Lowest energy at 4 flux quanta per cell in a rectangular lattice with plane group p2mm

A spinless charge in the infinite plane has H = (−i∇ − A)² + V, with

V = 0.2 C₁ − 0.2 C₂
C₁ = cos x
C₂ = cos x cos y

The coordinates are the phases bᵢ·r of the cell's reciprocal basis, so ∇² = ∂x² + 0.5∂y², with energies in units of ħ²b₁²/2m. Reciprocal vectors G = (h, j) have integer entries, and |G|² = h² + 0.5j². Lengths are in units of 1/b₁. The field B = curl A is uniform, and B times the cell's area is 2π × 4. Bound the bottom E₀ of the spectrum.

Bounds are rounded outwards (lower ones down, upper ones up) unless marked ≈, and the factors exp(−X/2) and √(1 − exp(−X)) below are rounded up. Percentages come from the printed numbers.

The cell's area is 4π²/√0.5, so B ≈ 0.4501582, and without V the Landau levels are (2n + 1)B. Term by term, V ≥ v = −(0.2×1 + 0.2×1) = −0.4. Hence E₀ ≥ B + v ≥ 0.050. By the diamagnetic inequality, E₀ is also at least its value with no field, which plane waves put above −0.028. To mix the two, let K = (−i∇ − A)² ≥ B and write H = 0.8K + (0.2K + V). The bracket is at least the bottom of −0.2∇² + V, which plane waves put above −0.138. So E₀ ≥ 0.8B − 0.138 ≥ 0.222, better than either.

Let P project on the lowest Landau level. It turns a wave exp(iG·r) into exp(−X/2) times a unitary, with X = |G|²/2B. These are the waves of V and V²:

wave | G² | sum of coefficients' sizes ≤ | X | exp(−X/2) ≤
C₁ | 1 | 1 | 1.1107 | 0.574
C₂ | 1.5 | 1 | 1.666 | 0.435
C₃ = cos y | 0.5 | 1 | 0.555 | 0.758
C₄ = cos 2y | 2 | 1 | 2.22 | 0.330
C₅ = cos 2x | 4 | 1 | 4.44 | 0.109
C₆ = cos 2x cos y | 4.5 | 1 | 5.00 | 0.083
C₇ = cos 2x cos 2y | 6 | 1 | 6.66 | 0.036

So ‖PVP‖ ≤ 0.2×0.574 + 0.2×0.435 = 0.2018. Each wave leaks out of the level with amplitude √(1 − exp(−X)), so the squared coupling to higher levels is at most (0.2×0.819 + 0.2×0.901)² ≤ 0.1184. It's also at most ‖PV²P‖, and
V² = 0.03 − 0.04 C₃ + 0.01 C₄ + 0.03 C₅ − 0.04 C₆ + 0.01 C₇
makes that at most 0.03 + 0.04×0.758 + 0.01×0.33 + 0.03×0.109 + 0.04×0.083 + 0.01×0.036 ≤ 0.0706. The two blocks of H are at least B − 0.2018 ≥ 0.2483 and 3B + v ≥ 0.9504. The 2×2 matrix with that diagonal and squared coupling 0.0706 gives E₀ ≥ 0.159, which is no improvement. From above, the level's Gaussian state damps each wave by exp(−X). Centred at (1, 1)π, where C₁ ≈ −1.00 and C₂ ≈ 1.00, it gives E₀ ≤ 0.347.

The unitaries for (1, 0) and (0, 1) commute up to exp(±2πi × 1/4), so they reduce to 4×4 clock and shift matrices, times phases exp(iθ₁) and exp(iθ₂). Now let P keep N levels. At each θ, Ritz's method gives an upper bound. Any E < (2N + 1)B + v is a lower one if no eigenvalue falls below it on subtracting [PV²P − (PVP)²]/[(2N + 1)B + v − E] (Schur). The best state's energy is stationary in θ, so a grid of half-spacing δ misses it by at most ½Σ|V(G)|(|h| + |j|)²δ² ≈ 0.500δ², an allowance that the lower bounds include.

N | (2N + 1)B + v | E₀ ≥ | E₀ ≤ | width/(B − E₀) | allowance for θ | time
1 | 0.95 | 0.273 | 0.320 | 31% | 0.00095 | 0.3 s
2 | 1.85 | 0.295 | 0.308 | 8.6% | 0.00011 | 0.8 s
4 | 3.65 | 0.2991 | 0.3003 | 0.80% | 1.2×10⁻⁵ | 1.5 s
8 | 7.25 | 0.299338 | 0.299353 | 0.0099% | 1.2×10⁻⁵ | 2.7 s

So 0.299338 ≤ E₀ ≤ 0.299353, and the lattice lowers the energy by between 0.150805 and 0.150821. The lowest level's upper bound alone finds 86% of the proved 0.150805. At other fields:

flux quanta | B | E₀ | B − E₀
0 | 0 | [−0.028, −0.027] | [0.027, 0.028]
2 | 0.2251 | [0.132, 0.134] | [0.091, 0.094]
4 | 0.4501582 | [0.299338, 0.299353] | [0.150805, 0.150821]
8 | 0.9003 | [0.671, 0.673] | [0.227, 0.230]